The scattering parameter of the parabolic potential in the d wave, bounded by its Born series

In the continuum in three dimensions, H = −∇² + g v(r) (ħ = 1, mass ½), with v(r) = 1 − r² for r < 1 and v = 0 beyond. At zero energy and ℓ = 2 the radial function R approaches r² − a/r³. How tightly do N Born terms confine a at g = 300 and g = −27, and what changes with ℓ = 3?

Bounds are rounded outwards (lower ones down, upper ones up), as is the limit on the eigenvalues x, but coefficients in formulas go to the nearest. Percentages, except shares of μ, come from the printed numbers.

Expand R/r² = Σ(−g)ⁿfₙ from the free solution f₀ = 1. Later orders are bounded and solve −fₙ₊₁″ − 6fₙ₊₁′/r = v fₙ with fₙ₊₁′(1) = −5fₙ₊₁(1). Then a = m₀g − m₁g² + m₂g³ − …, with mₙ = fₙ₊₁(1).

v f₀ = 1 − r²
f₁ = 1/20 − r²/14 + r⁴/36
m₀ = 2/315 ≈ 0.006349206
v f₁ = 1/20 − 17r²/140 + 25r⁴/252 − r⁶/36
f₂ = 233/151200 − r²/280 + 17r⁴/5040 − 25r⁶/16632 + r⁸/3744
m₁ = 8/75075 ≈ 0.0001065601
v f₂ = 233/151200 − 773r²/151200 + r⁴/144 − 811r⁶/166320 + 1531r⁸/864864 − r¹⁰/3744
f₃ = 5623/144144000 − 233r²/2116800 + 773r⁴/5443200 − r⁶/9504 + 811r⁸/17297280 − 1531r¹⁰/129729600 + r¹²/763776
m₂ = 7688/3618239625 ≈ 2.124790×10⁻⁶
m₃ ≈ 4.459278×10⁻⁸, m₄ ≈ 9.526928×10⁻¹⁰, m₅ ≈ 2.048971×10⁻¹¹, m₆ ≈ 4.418153×10⁻¹³

These are moments of a positive measure μ on the eigenvalues x of the Birman–Schwinger kernel K = √v (−∇²)⁻¹ √v, and a = ∫ g dμ/(1 + gx). Here Tr K = 1/20 = 0.05 and Tr K² = 11/18900 ≈ 0.00058201, which exceeds each x², so 0 < x < 1/41. For g > −41, Jensen's inequality for dμ shows that (2g/315)/(1 + 12g/715) is below a for repulsion and above it for attraction. For x dμ it gives a ≤ 2g/315 − (8g²/75075)/(1 + 961g/48195). For (1 − 41x)dμ, whose mean is (m₁ − 41m₂)/(m₀ − 41m₁) = 35176/3582495, it gives a ≥ 0.00331462g/(1 + 35176g/3582495) + 0.00303459g/(1 + g/41). With m₀m₂ − m₁² ≈ 2.1357×10⁻⁹, m₀m₃ − m₁m₂ = 512/9028246280625 and m₁m₃ − m₂² ≈ 2.3708×10⁻¹³, the two-point Gauss rule sharpens the first formula to (2g/315 + 0.0000620373g²)/(1 + 10976g/413345 + 0.000111009g²). Decimals are shown rounded, while these formulas, the Born sums and the bounds use unrounded ones. The tables use such rules for N moments, fixing nodes at the ends of the range as needed (Radau, Lobatto), and gaps are relative to a as found by direct integration.

At g = 300 the series diverges, its radius being below m₀/m₁ ≈ 59.58:
N | Born sum | lower | upper | gap
1 | 1.905 | 0.229 | 1.91 | 410%
2 | −7.686 | 0.315 | 0.752 | 107%
3 | 49.68 | 0.361 | 0.532 | 42%
4 | −311.5 | 0.395 | 0.476 | 20%
5 | 2004 | 0.399 | 0.4197 | 5.1%
6 | −12930 | 0.4083 | 0.4171 | 2.1%
7 | 83690 | 0.4086 | 0.41039 | 0.44%
Direct integration (uncertified) gives 0.40980, so the upper bound has 82% of the slack at N = 4. The hard sphere's a ≤ 1 beats the upper bound up to N = 1.

At g = −27 the sector has no bound state, since 27 < 41:
N | Born sum | lower | upper | gap
1 | −0.1714 | −0.503 | −0.171 | 96%
2 | −0.2491 | −0.399 | −0.313 | 25%
3 | −0.2909 | −0.362 | −0.3397 | 6.4%
4 | −0.3146 | −0.3525 | −0.34674 | 1.7%
5 | −0.3283 | −0.34804 | −0.347262 | 0.22%
6 | −0.3362 | −0.347409 | −0.3473193 | 0.026%
7 | −0.3409 | −0.3473260 | −0.34732170 | 0.0012%
Direct integration (uncertified) gives −0.34732185, so the four-term sum misses by 9.4% and the Gauss rule by 0.17%.

With ℓ = 3, R approaches r³ − a/r⁴, R/r³ = Σ(−g)ⁿfₙ, f₀ = 1 and −fₙ₊₁″ − 8fₙ₊₁′/r = v fₙ with fₙ₊₁′(1) = −7fₙ₊₁(1):
v f₀ = 1 − r²
f₁ = 1/28 − r²/18 + r⁴/44
m₀ = 2/693 ≈ 0.002886003
v f₁ = 1/28 − 23r²/252 + 31r⁴/396 − r⁶/44
f₂ = 349/465696 − r²/504 + 23r⁴/11088 − 31r⁶/30888 + r⁸/5280
m₁ = 8/315315 ≈ 0.00002537145
v f₂ = 349/465696 − 1273r²/465696 + 5r⁴/1232 − 121r⁶/39312 + 67r⁸/56160 − r¹⁰/5280
f₃ = 529/42806400 − 349r²/8382528 + 1273r⁴/20490624 − 5r⁶/96096 + 121r⁸/4717440 − 67r¹⁰/9547200 + r¹²/1203840
m₂ ≈ 2.808358×10⁻⁷
m₃ ≈ 3.363328×10⁻⁹
Now Tr K = 1/28 ≈ 0.035714 and Tr K² = 13/58212 ≈ 0.00022332, so 0 < x < 1/66. For g > −66, 0.00193044g/(1 + 21932g/3886659) + 0.000955559g/(1 + g/66) ≤ a ≤ 2g/693 − (8g²/315315)/(1 + 7433g/671517). At g = 300 that is 0.266 ≤ a ≤ 0.338, around the integrated 0.2914, a gap of 25% instead of 42%. The Gauss rule (2g/693 + 0.0000192965g²)/(1 + 5056g/326669 + 0.0000387558g²) gives a ≥ 0.2850. Numerically, the largest x is 1/78.85 instead of 1/46.30, and its share of μ 54% instead of 68%.